Lower bounds from smaller clusters, for an exciton on a neutral donor with hole mass 1 and electron mass 1.5

Four point charges move in continuous three-dimensional space, with H = Σ pᵢ²/2mᵢ + Σᵢ<ⱼ qᵢqⱼ/rᵢⱼ and ħ = 1. Particles 1 to 4 have charges +1, −1, −1, +1 and masses ∞, 1.5, 1.5, 1. E is the bottom of the spectrum, with identical particles symmetric in space. Labels such as 12 name groups of particles. Bound E by splitting H.

Bounds are rounded outwards (lower ones down, upper ones up), with the hydrogen molecule's inverse masses and each ν in the sums over pairs rounded down. Gaps, and percentages of them, come from the printed numbers.

If H is split into pieces, E is at least the sum of their ground energies. An attraction −g/r with kinetic energy νk²/2, where the momentum k is conjugate to the separation, has the ground energy −g²/(2ν). An isolated pair has ν = 1/mᵢ + 1/mⱼ:
attracting pairs | g | ν | energy alone
12, 13 | 1 | 2/3 | −0.75
24, 34 | 1 | 5/3 | −0.3

Drop the repulsions (14, 23) and divide each particle's kinetic energy equally among its attractions. Rounded down, the pairs get ν₁₂ = ν₁₃ = 1/3; ν₂₄ = ν₃₄ = 5/6, so E ≥ −½[2 × 1/(1/3) + 2 × 1/(5/6)] = −4.2000. Better, particle 2 gives 0.87 to 12 and 0.13 to 24; 3 gives 0.87 to 13 and 0.13 to 34; 4 gives 0.5 to 24 and 0.5 to 34. Then ν₁₂ = ν₁₃ = 0.58; ν₂₄ = ν₃₄ = 0.5866, and E ≥ −½[2 × 1/0.58 + 2 × 1/0.5866] ≥ −3.4289.

Any combination Σcₙpₙ with cⱼ − cᵢ = 1 (and c₁ = 0) is conjugate to the separation of i and j. A semidefinite program picks
k₁₂ = p₂ + 0.037p₃ + 0.237p₄, ν₁₂ = 0.579
k₁₃ = 0.037p₂ + p₃ + 0.237p₄, ν₁₃ = 0.579
k₂₄ = −0.293p₂ + 0.077p₃ + 0.707p₄, ν₂₄ = 0.934
k₃₄ = 0.077p₂ − 0.293p₃ + 0.707p₄, ν₃₄ = 0.934
To three decimals, Σνk² is 0.666p₂² + 0.666p₃² + 0.999p₄² + 0.001p₂·p₃ − 0.001p₂·p₄ − 0.001p₃·p₄, and twice the kinetic energy is 0.667p₂² + 0.667p₃² + p₄². Unrounded, the latter minus the former is positive semidefinite. So E ≥ −½[2 × 1/0.579 + 2 × 1/0.934] ≥ −2.7978.

A triple can also keep part of a repulsion. Each takes a positive part of the kinetic form, which fixes its three ν (rounded here, with their shares of the isolated values; the rest of each is spent in triples that lack that pair). Its energy is at least inf (hφ)/φ for its Hamiltonian h and any φ > 0 (Barta). Here log φ is a polynomial of 255 terms in compactified distances, and Bernstein expansions verify the infimum. With optimized shares:
123: potential −0.66/r₁₂ − 0.66/r₁₃ + 0.71/r₂₃, with ν₁₂ = 0.3901 (59%), ν₁₃ = 0.3901 (59%), ν₂₃ = 0.6397 (48%). Its pair 12 alone would have −0.5583, and the triple is above −0.56684.
124 (and likewise 134): potential −0.34/r₁₂ − 0.61/r₂₄ + 0.5/r₁₄, with ν₁₂ = 0.2671 (40%), ν₂₄ = 0.7209 (43%), ν₁₄ = 0.1469 (15%). Its pair 24 alone would have −0.2581, and the triple is above −0.25990.
234: potential −0.39/r₂₄ − 0.39/r₃₄ + 0.29/r₂₃, with ν₂₄ = 0.6653 (40%), ν₃₄ = 0.6653 (40%), ν₂₃ = 0.0092 (0.69%). Its pair 24 alone would have −0.1143, and the triple is above −0.16630.
So E ≥ −0.56684 − 2 × 0.25990 − 0.16630 ≥ −1.2530.

Alternatively, keep all six forces. At each distance R of its nuclei, a hydrogen molecule's electrons lie above the clamped curve W(R), which includes 1/R and is bounded below separately. Let −ε(s) be the resulting lower bound on the nuclear motion sk²/2 + W, so that ε(0) = 1.1746. Let 2 and 3 play the molecule's electrons, with an inverse mass of at least a = 0.6666, and keep only the relative motion of 1 and 4, whose inverse masses, rounded down, add up to ν = 1. Scaling gives s = ν/a ≥ 1.5, and E ≥ −ε/a = −1.0118/0.6666 ≥ −1.5179. The value ε = 1.0118 isn't set by the well, but is all that is proved about W beyond R = 170.

From above, 200 correlated Gaussians give E ≤ −1.1030, in ball arithmetic. Relative to that energy:
pieces | E ≥ | gap | seconds
pairs, equal shares | −4.2000 | 281% | –
pairs, tuned shares | −3.4289 | 211% | –
pairs, mixed momenta | −2.7978 | 154% | 0.03
triples | −1.2530 | 14% | 72
one hydrogen molecule | −1.5179 | 38% | –
Thus −1.2530 ≤ E ≤ −1.1030, from the row for triples. Triples close 91% of the gap that pairs leave.

The rest is uncertified. The triples' own trial energies add up to −1.2428, so up to about 6.8% of their gap comes from bounding them, and the rest from the splitting. With the repulsions dropped, the best triples would give about −2.71. In the Gaussian state the repulsion is 0.447 (14) and 0.529 (23), or 58% of the pairs' gap of 1.6948. Each triple's mean in that state exceeds its bound. The last column is the loss, relative to |E|, of the best splitting without that triple and its copies.
triple | mean | excess, over all copies | loss without it
123 | −0.53512 | 0.03172 | 35%
124 (×2) | −0.22462 | 0.07056 | 54%
234 | −0.11867 | 0.04763 | 12%

The relaxations' optimal ⟨1/r⟩, beside the Gaussian state's:
pairs | coupling | pairs' optimum | triples' optimum | Gaussians
12, 13 | −1 | 1.73 | 1.0 | 1.08
14 | +1 | dropped | 0.36 | 0.447
23 | +1 | dropped | 0.37 | 0.529
24, 34 | −1 | 1.07 | 0.56 | 0.515